Ground-state bootstrap of coupled anharmonic modes

On the whole of ℝ², with ħ = 1, H = ½(p_x² + p_y²) + V and
  V = 0.5x² + 0.5x⁴ + 2y² + y⁴ + x − 0.5x²y² + y³.
Bound the ground energy E₀ on both sides.

Bounds, including derived ones, are rounded outwards (lower ones down, upper ones up). Widths and growth factors come from the printed numbers, and keep two significant digits.

The partial derivatives of V are
  V_x = 2x³ − xy² + x + 1
  V_y = −x²y + 4y³ + 3y² + 4y
Stationarity, ⟨[H, O]⟩ = 0, gives
  O = xp_x: ⟨p_x²⟩ = 2⟨x⁴⟩ − ⟨x²y²⟩ + ⟨x²⟩ + ⟨x⟩
  O = yp_y: ⟨p_y²⟩ = −⟨x²y²⟩ + 4⟨y⁴⟩ + 3⟨y³⟩ + 4⟨y²⟩
  O = p_x: 2⟨x³⟩ − ⟨xy²⟩ + ⟨x⟩ + 1 = 0
  O = p_y: −⟨x²y⟩ + 4⟨y³⟩ + 3⟨y²⟩ + 4⟨y⟩ = 0
So E₀ = ⟨ε⟩, with ε = 1.5x⁴ − 1.5x²y² + 3y⁴ + 2.5y³ + x² + 4y² + 1.5x.

Every state has ⟨O†O⟩ ≥ 0, and the ground state also has ⟨O†[H, O]⟩ ≥ 0, as O cannot lower its energy. For O = ∂_x + W, with a polynomial W, these are ⟨P⟩ ≥ 0 and ⟨N⟩ ≥ 0, where
  P = xV_x + W² − W_x, N = ½V_xx − 2WV_x + 0.5|∇W|², and likewise in the other variables.

From below:
  O = ∂_x + 0.53 + 1.1x + 0.03y − 0.46x² + 0.23y²: P₁ = 2.2116x⁴ − 1.2116x²y² + 0.0529y⁴ − 1.012x³ − 0.0276x²y + 0.506xy² + 0.0138y³ + 1.7224x² + 0.066xy + 0.2447y² + 3.086x + 0.0318y − 0.8191
  O = ∂_y + 0.16 + 0.01x + 2.1y + 0.05x² + 0.26y²: P₂ = 0.0025x⁴ − 0.974x²y² + 4.0676y⁴ + 0.001x³ + 0.21x²y + 0.0052xy² + 4.092y³ + 0.0161x² + 0.042xy + 8.4932y² + 0.0032x + 0.152y − 2.0744
  ε − 0.5P₁ − 0.5P₂ = 0.39295x⁴ − 0.4072x²y² + 0.93975y⁴ + 0.5055x³ − 0.0912x²y − 0.2556xy² + 0.4471y³ + 0.13075x² − 0.054xy − 0.36895y² − 0.0446x − 0.0919y + 1.44675
This equals 1.37 + vᵀGv, where the positive pivots of G's Gaussian elimination show that it is a sum of squares:
  v = (y², x², y, x, 1), G = [0.93975, −0.2036, 0.22355, −0.1278, −0.22; −0.2036, 0.39295, −0.0456, 0.25275, −0.028; 0.22355, −0.0456, 0.07105, −0.027, −0.04595; −0.1278, 0.25275, −0.027, 0.18675, −0.0223; −0.22, −0.028, −0.04595, −0.0223, 0.07675], pivots ≈ 0.94, 0.35, 0.018, 0.024, 0.0054
Hence E₀ ≥ 1.37.

From above:
  O = ∂_x + 2.2x: N₃ = −8.8x⁴ + 4.4x²y² − 1.4x² − 0.5y² − 4.4x + 2.92
  O = ∂_y + 2.6y: N₄ = 5.2x²y² − 20.8y⁴ − 15.6y³ − 0.5x² − 14.8y² + 3y + 5.38
  −ε − 0.26N₃ − 0.23N₄ + 0.21V_x + 0.08V_y = 0.788x⁴ − 0.84x²y² + 1.784y⁴ + 0.42x³ − 0.08x²y − 0.21xy² + 1.408y³ − 0.521x² − 0.226y² − 0.146x − 0.37y − 1.7866
This equals −2.05 + vᵀGv:
  v = (y², x², y, x, 1), G = [1.784, −0.42, 0.704, −0.105, −0.28; −0.42, 0.788, −0.04, 0.21, −0.3; 0.704, −0.04, 0.334, 0, −0.185; −0.105, 0.21, 0, 0.079, −0.073; −0.28, −0.3, −0.185, −0.073, 0.2634], pivots ≈ 1.8, 0.69, 0.033, 0.021, 0.018
Hence E₀ ≤ 2.05.

Give weight 1 to x and y and weight 2 to each momentum. Both conditions, for all O up to a total weight, and stationarity, for products of two such O, form a semidefinite program in the moments. Its least and greatest ⟨H⟩ bound E₀, and its duals are checked exactly. The width between the bounds is relative to the zero-point energy, E₀ − min V ≈ 1.93.

constraints | free moments | lower | upper | width | seconds
⟨V⟩ with position moments only | 14 | −0.3554 | none | — | 0.02
weight 2, without ⟨O†[H, O]⟩ ≥ 0 | 11 | 1.39 | none | — | 0.02
weight 2 (8 operators) | 17 | 1.39 | 1.97 | 0.30 | 0.03
weight 3 (16 operators) | 35 | 1.5739 | 1.590 | 0.0083 | 0.08
weight 4 (30 operators) | 52 | 1.576516 | 1.57673 | 1.1×10⁻⁴ | 0.3
weight 5 (50 operators) | 85 | 1.57652792 | 1.57652805 | 6.7×10⁻⁸ | 2

Trial states give E₀ ≤ 1.57752 (Hartree product) and E₀ ≤ 1.57652795 (44 oscillator states a variable). The bootstrap's upper bound passes the first at weight 4.

With constraints left out at weight 4, each bound's distance from the opposite end of the best interval, [1.57652792, 1.57652795], grows by the factor in brackets:

restriction | lower | upper
no product of two momenta | 1.576472 (×4.7) | 1.57695 (×2.1)
no O above weight 2 mixes variables | 1.57594 (×49) | 1.5788 (×11)
⟨O†O⟩ only to weight 3 | 1.57570 (×69) | 1.5796 (×15)
no O of weight 4 acts on x | 1.5746 (×160) | 1.5833 (×34)
no O of weight 4 acts on y | 1.57580 (×61) | 1.5838 (×36)

The same constraints bound other means. The further columns are uncertified.

mean of | certified at weight 4 | a loose optimum at weight 2, without ⟨O†[H, O]⟩ ≥ 0 | Hartree product state
x | [−0.37916, −0.37887] | −0.33 | −0.38
y | [−0.10575, −0.10568] | −0.12 | −0.11
x² | [0.43218, 0.43241] | 0.46 | 0.43
y² | [0.22635, 0.22646] | 0.26 | 0.23
xy | [0.04273, 0.04279] | 0.044 | 0.040
x⁴ | [0.46827, 0.46872] | 0.36 | 0.47
p_x² | [0.88802, 0.88852] | 0.72 | 0.89

The covariance of x and y is in [0.00263, 0.00276], so they are correlated. The variance of x is at least 0.288, so the dipole sum rule makes its polarizability at least 4 × 0.288² ≥ 0.331. The harmonic approximation min V + ½Σω, with min V ≈ −0.3554 and ω ≈ 1.757, 1.911, gives 1.4786, which is provably too low.